Three charges in a plane: a moment bootstrap for the energy, and which identities to add

Particles 1, 2 and 3 move in the xy plane with masses 1, 2 and 2 and charges −1, −1 and 1.5, and their centre of mass is at rest. The distances of 1 and 2 from 3 are a and b, and from each other u. Throughout, ∇² stands for Σ∇ᵢ²/mᵢ and ∇f·∇g for Σ∇ᵢf·∇ᵢg/mᵢ, summed over the moving particles. E is the ground-state energy. In units with ħ = 1, in which the Coulomb energy of unit charges at unit distance is 1,
  H = −∇²/2 + V, with V = −3/(2a) − 3/(2b) + 1/u.
A large variational calculation gives E ≈ −5.2254 (computed), and the continuum starts at −4.5. The task is to prove a lower bound without a basis set.

The configurations are |a − b| ≤ u ≤ a + b. The cosines of the triangle's angles at 1, 2 and 3 are c₁ = (a² + u² − b²)/(2au), c₂ = (b² + u² − a²)/(2bu) and c = (a² + b² − u²)/(2ab). The lowest state is unique and has no nodes, so it is a function of a, b and u. With Δ = ∇²,
  |∇a|² = 3/2, |∇b|² = 1, |∇u|² = 3/2, ∇a·∇b = c/2, ∇a·∇u = c₁, ∇b·∇u = c₂/2, Δa = 3/(2a), Δb = 1/b, Δu = 3/(2u).

Let ψ be the lowest state, ⟨X⟩ the mean of X with weight |ψ|², and g = ∇ ln ψ. For any function f, ⟨f(H − E)⟩ = 0, which after integrating by parts reads
  ⟨f|g|²/2 + f(V − E) − Δf/4⟩ = 0.
For any vector field Y, integrating by parts gives
  ⟨Y·g + div Y/2⟩ = 0,
where div(h∇v) = ∇h·∇v + hΔv. Here Y and ∇f must stay bounded near the charges, have no jumps, and grow at most like a power, so that no boundary term is left. The bootstrap keeps a few of these identities, forgets that they come from a wave function, and allows any probability distribution of the configuration and of g that satisfies them. The bound is the lowest energy of any allowed distribution. An identity that this distribution already satisfies can't improve it alone. One that it violates may not either, if other distributions tie with it. To prove a bound, add the identities with multipliers, so that f and Y become sums, and κ multiplies the virial theorem, ⟨|g|²/2 − V′/2⟩ = 0, where V′ is the derivative of V with respect to a dilation, which multiplies each term by its degree in length. Completing the square in g gives
  ⟨f(V − E) − κV′/2 − Δf/4 + div Y/2 − |Y|²/(2(f + κ))⟩ ≤ 0, provided that f ≥ 0 and f + κ ≥ 0.
So if the function in these brackets is nowhere negative with E₀ in place of E, then (E − E₀)⟨f⟩ ≥ 0, and E ≥ E₀. “Proved” means that this was verified rigorously for all configurations by Bernstein subdivision. Proved bounds are rounded down, and the gaps and their percentages come from the bounds and E as printed. Limits are for ε → 0⁺, and a vanishing probability can still add to a mean that is large there. The distributions are rounded, so they meet even the kept identities only to within about 3% of their terms.

Each round scans a list of 30 simple identities for single additions, taking each f with its matching Y. It also looks for groups, by adding all the identities up to some degree and, if they gain, dropping the least useful in turn. It sets aside additions that gain too little, are numerically doubtful, or would bring more than 8 new identities or 20 in all. Of the rest it keeps the one with the largest estimate of ln(old gap/new gap)/(n + 1), even if another has a better bound. Here n is the number of identities added, and the gap is to the computed E. Any other additions shown are picked afterwards, and only if their bounds are worse and don't nearly tie. The tests on the distributions also come afterwards, and play no part in the choice.

Start with (1), (2) and (3):
  (1) f = 1: ⟨|g|²⟩/2 − 3⟨1/a⟩/2 − 3⟨1/b⟩/2 + ⟨1/u⟩ − E = 0.
  (2) Y = ∇a: ⟨∇a·g⟩ + 3⟨1/a⟩/4 = 0.
  (3) Y = ∇b: ⟨∇b·g⟩ + ⟨1/b⟩/2 = 0.
With f = 1 and Y = 2∇a + 3∇b, E ≥ −10.5 is proved, which leaves a gap of 5.3 to the computed E.
The allowed distribution with the lowest energy is about this one (computed), which no wave function has:
  probability 1 at a = 0.5, b = 1/ε + 0.5, u = 1/ε (particle 2 far away, in line on the same side of 3), with g = −2∇a − 3∇b
  probability 8ε at a = 0.5 + ε, b = ε, u = 0.5 (particle 2 at 3, in line on the same side of 3), with g = −2∇a − 3∇b
  probability 4ε at a = ε, b = 0.5 + ε, u = 0.5 (particle 1 at 3, in line on the same side of 3), with g = −2∇a − 3∇b

Round 1. Some of the candidate identities, tested on this distribution with E = −10.5:
  (4) f = bu: ⟨bu|g|²⟩/2 − 3⟨b/u⟩/8 − ⟨u/b⟩/4 − 3⟨bu/a⟩/2 + ⟨b⟩ − 3⟨u⟩/2 − ⟨c₂⟩/4 − E⟨bu⟩ = 0.
    Here the left side tends to +∞.
  (5) Y = bu∇a: ⟨bu∇a·g⟩ + 3⟨bu/a⟩/4 + ⟨bc₁⟩/2 + ⟨uc⟩/4 = 0.
    Here the left side tends to −∞.
  (6) Y = bu∇b: ⟨bu∇b·g⟩ + ⟨u⟩ + ⟨bc₂⟩/4 = 0.
    Here the left side tends to −∞.
  (7) f = u: ⟨u|g|²⟩/2 − 3⟨1/u⟩/8 + 1 − 3⟨u/a⟩/2 − 3⟨u/b⟩/2 − E⟨u⟩ = 0.
    Here the left side tends to +∞.
  (8) Y = u∇a: ⟨u∇a·g⟩ + 3⟨u/a⟩/4 + ⟨c₁⟩/2 = 0.
    Here the left side tends to −∞.
  (9) Y = u∇u: ⟨u∇u·g⟩ + 3/2 = 0.
    Here the left side tends to +∞.
  (10) f = b: ⟨b|g|²⟩/2 − ⟨1/b⟩/4 − 3/2 − 3⟨b/a⟩/2 + ⟨b/u⟩ − E⟨b⟩ = 0.
    Here the left side tends to +∞.
  (11) Y = b∇a: ⟨b∇a·g⟩ + 3⟨b/a⟩/4 + ⟨c⟩/4 = 0.
    Here the left side tends to −∞.
  (12) f = a: ⟨a|g|²⟩/2 − 3⟨1/a⟩/8 − 3/2 − 3⟨a/b⟩/2 + ⟨a/u⟩ − E⟨a⟩ = 0.
    Here the left side is 5.25 − 2.25 − 1.50 − 6.00 + 0 + 5.25 ≈ 0.75.
  (13) Y = a∇b: ⟨a∇b·g⟩ + ⟨a/b⟩/2 + ⟨c⟩/4 = 0.
    Here the left side is −2.00 + 2.00 + 0.25 ≈ 0.25.
  (14) The virial theorem, from ⟨[H, G]⟩ = 0 for the generator G of dilations: ⟨|g|²⟩/2 − 3⟨1/a⟩/4 − 3⟨1/b⟩/4 + ⟨1/u⟩/2 = 0.
    Here the left side is 10.5 − 4.5 − 6.0 + 0 ≈ 0.0.
  (15) Y = ∇u: ⟨∇u·g⟩ + 3⟨1/u⟩/4 = 0.
    Here the left side is 0.500 + 0 ≈ 0.500.
  (16) Y = b∇b: ⟨b∇b·g⟩ + 1 = 0.
    Here the left side tends to −∞.
Adding identities to those kept so far would give (computed):
  (4), (5) and (6): no gain (meaning under about 1% of what is left to gain)
  (7), (8), (9), (10), (11), (12), (13) and (14): E ≥ −6.0
  (15): no gain
  (14): no gain
  (10), (11) and (16): no gain
Keep (7), (8), (9), (10), (11), (12), (13) and (14). Leaving one of them out would give, for example (computed):
  (7), (8), (9), (10), (11), (12) and (13) alone: E ≥ −6.1
  (7), (8), (9), (10), (11), (13) and (14) alone: E ≥ −7.9
With f = 1 + 2.23a + 1.31b + 1.08u, Y = (4.21 + 3.3b + 1.5u)∇a + (5.4 + 10a)∇b + 2.5u∇u and κ = 1, E ≥ −5.99 is proved, which leaves a gap of 0.76.
The allowed distribution with the lowest energy is about this one (computed), which no wave function has:
  probability 0.7 at a = 0.694, b = 0.151, u = 0.671 (75° apart as seen from 3), with g = −1.28∇a − 2.76∇b − 0.38∇u
  probability 0.3 at a = 0.11, b = 0.393, u = 0.409 (90° apart as seen from 3), with g = −1.91∇a − 2.03∇b − 0.32∇u
  probability 0.15ε² at a = 1/ε + ε, b = ε, u = 1/ε (particle 2 at 3, particle 1 far away, in line on the same side of 3), with g = −0.45∇a − 3.02∇b − 0.76∇u
  probability 0.084ε² at a = 1/ε², b = 1/ε² + 1/ε, u = 1/ε (both far away, in line on the same side of 3), with g = −0.932∇a − 2.82∇b
  probability 0.063ε at a = 0.126, b = 1/ε, u = 1/ε + 0.126 (particle 2 far away, in line on opposite sides of 3), with g = −2.01∇a − 1.05∇u
  probability 0.051ε² at a = 1/ε, b = 1/ε², u = 1/ε² + 1/ε (both far away, in line on opposite sides of 3), with g = −2.01∇a − 1.05∇u

Round 2. Some of the candidate identities, tested on this distribution with E = −5.99:
  (16) as above.
    Here the left side is −0.79 + 1.00 ≈ 0.21.
  (17) Y = u∇b: ⟨u∇b·g⟩ + ⟨u/b⟩/2 + ⟨c₂⟩/4 = 0.
    Here the left side is −1.58 + 1.79 + 0.06 ≈ 0.27.
  (15) as above.
    Here the left side is −1.83 + 1.33 ≈ −0.50.
Adding identities to those kept so far would give (computed):
  (16): E ≥ −5.93
  (17): E ≥ −5.78
  (15): E ≥ −5.94
Keep (17). With f = 1 + 9a + 5b + 9.31u, Y = (12.3 + 17b + 11.7u)∇a + (14 + 35a + 20u)∇b + 13.2u∇u and κ = 5, E ≥ −5.81 is proved, which leaves a gap of 0.58.
The allowed distribution with the lowest energy is about this one (computed), which no wave function has:
  probability 0.54 at a = 0.156, b = 0.379, u = 0.445 (105° apart as seen from 3), with g = −1.78∇a − 2.11∇b − 0.44∇u
  probability 0.46 at a = 0.789, b = 0.123, u = 0.666 (in line on the same side of 3), with g = −1.11∇a − 2.76∇b − 0.44∇u
  probability 0.36ε² at a = ε, b = ε + ε², u = ε² (both at 3, in line on the same side of 3), with g = −2.05∇a − 2.33∇b
  probability 0.12ε at a = 1/ε, b = 0.126, u = 1/ε + 0.126 (particle 1 far away, in line on opposite sides of 3), with g = −0.64∇a − 3∇b − 0.72∇u
  probability 0.088ε² at a = 1/ε², b = 1/ε² + 1/ε, u = 1/ε (both far away, in line on the same side of 3), with g = −1.21∇a − 2.5∇b
  probability 0.065ε² at a = 1/ε², b = 1/ε, u = 1/ε² + 1/ε (both far away, in line on opposite sides of 3), with g = −0.64∇a − 3∇b − 0.72∇u
  probability 0.03ε² at a = 1/ε, b = 1/ε², u = 1/ε² + 1/ε (both far away, in line on opposite sides of 3), with g = −2.01∇a − 1.4∇b − 0.922∇u

Round 3. Some of the candidate identities, tested on this distribution with E = −5.81:
  (15) as above.
    Here the left side is −1.62 + 1.70 ≈ 0.08.
  (18) Y = a∇a: ⟨a∇a·g⟩ + 3/2 = 0.
    Here the left side is −1.79 + 1.50 ≈ −0.29.
  (19) Y = a∇u: ⟨a∇u·g⟩ + 3⟨a/u⟩/4 + ⟨c₁⟩/2 = 0.
    Here the left side is −0.965 + 0.551 + 0.383 ≈ −0.031.
  (20) f = b²: ⟨b²|g|²⟩/2 − 1 − 3⟨b²/a⟩/2 + ⟨b²/u⟩ − 3⟨b⟩/2 − E⟨b²⟩ = 0.
    Here the left side tends to +∞.
  (21) Y = b²∇a: ⟨b²∇a·g⟩ + 3⟨b²/a⟩/4 + ⟨bc⟩/2 = 0.
    Here the left side tends to −∞.
Adding identities to those kept so far would give (computed):
  (15): no gain
  (18), (19), (20) and (21): E ≥ −5.57
  (18): E ≥ −5.76
Keep (18), (19), (20) and (21). Leaving one of them out would give, for example (computed):
  (19), (20) and (21) alone: E ≥ −5.70
  (18), (20) and (21) alone: E ≥ −5.68
With f = 1 + 2.1a + 1.3b + 4.9u + 0.5b², Y = (4.77 − 4.4a + 5.2b + 8.5u + b²)∇a + (6.3 + 13a + 8u)∇b + (7.6u − 3a)∇u and κ = 1.7, E ≥ −5.59 is proved, which leaves a gap of 0.36.
One more round was tried, but did not end in a better proved bound.

With 16 identities, the gap is 6.9% of the first one, and 50% of the binding energy.